Sums of squares for a spin-½ chain with XIZ, ZXX and XX terms

Each site n ∈ ℤ has a spin ½, with Pauli matrices Xₙ, Yₙ, Zₙ, and

H = Σₙ [XₙZₙ₊₂ − 0.5 ZₙXₙ₊₁Xₙ₊₂ + 1.5 XₙXₙ₊₁].

Bound the ground-state energy per site, e, by writing H as a constant plus squares.

Bounds are rounded outwards (lower ones down, upper ones up). Gaps come from the printed numbers.

Term by term, e ≥ −3. Anticommuting terms do better: (X₁Z₃ − 0.5Z₂X₃X₄ + 1.5X₂X₃)² = 3.5, so e ≥ −√3.5 ≥ −1.871.

A square A†A has a nonnegative mean, and a Pauli string's lies in [−1, 1]. Write ≃ for equality once summed over translates.
A = 4 + 3X₂X₃ + 2X₁Z₃ − Z₂X₃X₄ has A†A = 30 + 24X₂X₃ + 16X₁Z₃ − 8Z₂X₃X₄ ≃ 30 + 24X₁X₂ + 16X₁Z₃ − 8Z₁X₂X₃.
The summand of H is then ≃ 0.0625 A†A − 1.875, so e ≥ −1.875. That does no better than the anticommuting sets.

Matrix-product states of bond dimension χ give e ≤ −1.6925 (χ = 2) and −1.6943 (χ = 4 to 32). The best product state found has −1.6747, which puts the correlation energy at about 0.0196. Gaps to −1.6943 below are fractions of that.

A semidefinite program finds the best squares built from all strings, of limited length, in a window of sites, with leftover terms of H bounded by their size:

most factors | most sites spanned | window | strings | e ≥ | gap | time
1 | 1 | 4 | 13 | −2.672 | 50× | 0.02 s
1 | 1 | 12 | 37 | −2.672 | 50× | 0.04 s
2 | 2 | 4 | 40 | −1.762 | 345% | 0.04 s
2 | 2 | 10 | 112 | −1.745 | 259% | 0.5 s
2 | 3 | 6 | 100 | −1.6989 | 23% | 0.3 s
3 | 3 | 4 | 112 | −1.734 | 203% | 0.2 s
3 | 3 | 6 | 208 | −1.6958 | 7.7% | 4 s
2 | 3 | 10 | 184 | −1.6976 | 17% | 3 s

So −1.6958 ≤ e ≤ −1.6943. The lower bound comes from the row (3, 3, 6), by a separate certificate that is not printed. The row (2, 3, 6) falls from −1.6989 to −1.7022 when the squares may not use Xₙ anywhere, −1.7011 without XₙXₙ₊₁, −1.7009 without XₙXₙ₊₂, −1.7005 without XₙYₙ₊₂, −1.7002 without Zₙ, −1.7000 without Yₙ, −1.6999 without ZₙXₙ₊₁ and −1.6997 without the identity. Other strings, which it uses no more than these, were not tested.

uncertified mean | best row's optimum | trial state
XₙZₙ₊₂ | −0.306 | −0.300
ZₙXₙ₊₁Xₙ₊₂ | 0.136 | 0.132
XₙXₙ₊₁ | −0.881 | −0.885